Proving the ground-state spin of a linear trimer of face-sharing t₂g ions with three electrons as the hopping varies

The cluster has nine orbitals and three electrons, with model parameters in eV:
- ions A, B and C: orbitals a, e and e′ at ε = 0, with a raised by 1; U = 2.5, J = 0.5
Each atom has Σ εᵢnᵢ + U Σ nᵢ↑nᵢ↓, plus Kanamori's (U − 5J/2)nᵢnⱼ − 2J Sᵢ·Sⱼ + J(c†ᵢ↑c†ᵢ↓cⱼ↓cⱼ↑ + h.c.) for each pair of its orbitals. The hopping −t Σσ (c†ᵢσ cⱼσ + h.c.) has t = 1 for A(a)–B(a) and B(a)–C(a); t = −0.25 for A(e)–B(e), A(e′)–B(e′), B(e)–C(e) and B(e′)–C(e′).

Let H(λ) be this Hamiltonian with every hopping multiplied by λ. E(S) is the finite model's lowest energy with three electrons and total spin S. Which spin is lowest at each point of 0.8 ≤ λ ≤ 2?

Lower bounds are rounded down, intervals where the spin is proved are rounded inwards, and those that contain a crossing outwards. Percentages come from the printed intervals.

Values on a grid prove nothing in between, but each E is a minimum of functions linear in λ, and so is concave. It therefore lies above the chord through any two lower bounds, between their points, and below the straight line ⟨H(λ)⟩ of any one trial state, whose slope is that state's hopping energy per unit λ. The lower bounds below come from verified Cholesky factorizations (the numbers of multiplets are 240 for S = 1/2 and 84 for S = 3/2; 0.3 s in all), and the lines from the lowest state at each point, rounded upwards.

λ | E(1/2) ≥ | line above E(1/2) | E(3/2) ≥ | line above E(3/2)
0.8 | −0.2222 | 0.1886 − 0.5133λ | −0.2099 | 0.1622 − 0.4649λ
0.9 | −0.2758 | 0.2276 − 0.5591λ | −0.2580 | 0.1891 − 0.4966λ
0.96 | −0.3102 | 0.2529 − 0.5863λ | −0.2883 | 0.2046 − 0.5133λ
0.982 | −0.3232 | 0.2629 − 0.5967λ | −0.3205 | 1.5209 − 1.875λ
1 | −0.3340 | 0.2717 − 0.6056λ | −0.3543 | 1.527 − 1.8811λ
1.2 | −0.5849 | 1.5795 − 1.8036λ | −0.7363 | 1.5866 − 1.9356λ
1.4 | −1.0698 | 3.0027 − 2.9088λ | −1.1274 | 1.6351 − 1.9731λ
1.46 | −1.2449 | 3.032 − 2.9293λ | −1.2461 | 1.648 − 1.9821λ
2 | −2.8584 | 3.2048 − 3.0315λ | −2.3327 | 1.739 − 2.0358λ

The lines above E(3/2) from λ = 1.2 and 1.4 meet at λ ≈ 1.29333, at a height of −0.9168. The rival chord, under E(1/2), is at −0.8112 there and clears both ends too, so S = 3/2 on that whole interval. Between λ = 2 and 1.46, the chord under E(3/2) minus the line 3.2048 − 3.0315λ above E(1/2) goes from 0.5255 to −0.02491, which gives S = 1/2 from 2 down to 1.485. Between λ = 1 and 0.982, the chord under E(1/2) minus the line 1.527 − 1.8811λ above E(3/2) goes from 0.0201 to −0.0029598, which gives S = 3/2 from 1 down to 0.985. The points were chosen one at a time, each near the middle of a long stretch that was still open. Using every interval's chords and the lines from its two ends, they decide this much:

point added | proved | share of the range left open
0.8 and 2 | S = 1/2 on (0.8, 0.809) and (1.584, 2) | 65%
1.2 | S = 1/2 on (0.8, 0.815) and (1.493, 2); S = 3/2 on (1.054, 1.366) | 31%
0.9 | S = 1/2 on (0.8, 0.916) and (1.493, 2); S = 3/2 on (1.033, 1.366) | 20%
1.4 | S = 1/2 on (0.8, 0.916) and (1.465, 2); S = 3/2 on (1.033, 1.456) | 11%
1 | S = 1/2 on (0.8, 0.943) and (1.465, 2); S = 3/2 on (0.985, 1.456) | 4.3%
0.96 | S = 1/2 on (0.8, 0.9804) and (1.4643, 2); S = 3/2 on (0.9844, 1.4569) | 0.95%
1.46 | S = 1/2 on (0.8, 0.9804) and (1.4615, 2); S = 3/2 on (0.9844, 1.4609) | 0.38%
0.982 | S = 1/2 on (0.8, 0.98399) and (1.46145, 2); S = 3/2 on (0.98424, 1.46096) | 0.062%

The doublet and the quartet cross somewhere in 0.98399 ≤ λ ≤ 0.98424. At λ = 0.982 their lines' slopes are −0.5967 and −1.875, so raising λ favours the quartet. The quartet and the doublet cross somewhere in 1.46096 ≤ λ ≤ 1.46145. At λ = 1.46 their lines' slopes are −1.9821 and −2.9293, so raising λ favours the doublet.